Ten pairs in 20 random-matrix levels, with constant pairing

A grain has 20 twofold levels at ε₁, …, ε₂₀ = 0, 0.1, 1.2, 1.7, 2.7, 4, 4.7, 6.5, 6.8, 7.6, 9, 9.7, 10, 11.4, 12.6, 14.7, 15.4, 17.1, 17.8, 19. With b_i† creating a pair in level i and n_i = b_i†b_i = 0 or 1, H = Σ 2ε_i n_i − Σ G_ij b_i†b_j, where G_ij = 0.8 for all i and j. Bound the lowest energy E of 20 electrons that are all paired (184,756 states).

Bounds are rounded outwards (lower ones down, upper ones up). Gaps come from the printed numbers.

The best single filling of ten levels gives E ≤ 70.6 − 8 = 62.6. Second-order perturbation theory lowers that by 0.8²/2.8 + 0.8²/4.2 + 0.8²/4.4 + 0.8²/4.8 + … (100 terms) ≈ 4.282, to 58.318, which the bounds below show to be over E. ⟨H⟩ is linear in the positive matrix P_ij = ⟨b_i†b_j⟩ of trace 10, and a single pair's energies are ≥ −5.93, 0.09, 1.44, 2.95, …, so E ≥ 10·(−5.93) = −59.30. Yang's cap of 10·11/20 = 11/2 on P's eigenvalues gives E ≥ (11/2)·(−5.93) + (9/2)·0.09 ≥ −32.21.

Projected BCS gives E ≤ 43.131 and diagonalization gives E ≤ 43.009, a gain of 19.591 on the single filling, and gaps are shares of that. Minimizing ⟨H⟩ under more and more conditions that every state obeys (⪰ 0 marks a Gram matrix) gives lower bounds:
(1) P ⪰ 0, ⟨n_i⟩ ≤ 1 and Σ⟨n_i⟩ = 10 (210 moments, 80 ms): E ≥ −46.986, gap 459%. This optimum has |P(1,2)| = 1.00, above √((1 − ⟨n₁⟩)(1 − ⟨n₂⟩)) = √((1 − 1.00)(1 − 1.00)), which (2) forbids.
(2) Holes, ⟨b_i b_j†⟩ ⪰ 0 (210 moments, 90 ms): E ≥ 10.520, gap 166%.
(3) Positive density matrices for all 190 sets of two levels (400 moments, 0.6 s): E ≥ 10.520, no gain to these digits.
(4) ⟨n_i n_j⟩ ⪰ 0 and Σ_j ⟨n_i n_j⟩ = 10⟨n_i⟩ (400 moments, 0.6 s): E ≥ 42.417, gap 3.0%.
(5) The 40 matrices ⟨m b_i†b_j + (1 − m) b_j b_i†⟩ ⪰ 0, with m = n_k or 1 − n_k and i, j ≠ k (400 moments, 1 s): E ≥ 42.417, no gain to these digits.
At (5), dropping (2) gives 42.315, (3) gives 13.146 and (4) gives 30.544.

Some of the moments at some of these optima (uncertified), beside the trial states':
optimum | (1) | (2) | (4) | projected BCS | diagonalization
⟨n₁⟩ | 1.00 | 0.68 | 0.91 | 0.91 | 0.91
⟨n₇⟩ | 0.97 | 0.50 | 0.78 | 0.77 | 0.77
⟨n₈⟩ | 0.54 | 0.50 | 0.67 | 0.66 | 0.66
⟨n₉⟩ | 0.50 | 0.50 | 0.65 | 0.64 | 0.64
⟨n₁₀⟩ | 0.40 | 0.50 | 0.58 | 0.57 | 0.57
⟨n₁₁⟩ | 0.29 | 0.50 | 0.43 | 0.44 | 0.44
⟨n₁₂⟩ | 0.25 | 0.50 | 0.37 | 0.38 | 0.38
⟨n₁₃⟩ | 0.24 | 0.50 | 0.35 | 0.36 | 0.36
⟨n₁₄⟩ | 0.19 | 0.50 | 0.25 | 0.27 | 0.26
⟨n₂₀⟩ | 0.07 | 0.27 | 0.07 | 0.07 | 0.07
P(10,1) | 0.64 | 0.40 | 0.14 | 0.15 | 0.15
P(10,9) | 0.45 | 0.50 | 0.26 | 0.26 | 0.26
P(10,11) | 0.34 | 0.50 | 0.30 | 0.27 | 0.27
P(10,12) | 0.32 | 0.50 | 0.29 | 0.26 | 0.26
P(10,20) | 0.17 | 0.37 | 0.12 | 0.14 | 0.13
P's top eigenvalue | 10.00 | 9.07 | 3.66 | 3.66 | 3.65

In all, E is 42.417 to 43.009, with the lower bound from step (4), whose own certificate isn't printed. Other sectors are bounded by separate runs of step (5) and of the trial states. A single electron added to level 11 blocks it and brings ε = 9, for an energy of 56.804 to 57.406, while 10 pairs have 42.417 to 43.009 and 11 have 59.554 to 60.144. The first minus the mean of the other two, an odd–even difference, is 5.227 to 6.421, so an unpaired electron in this level costs energy.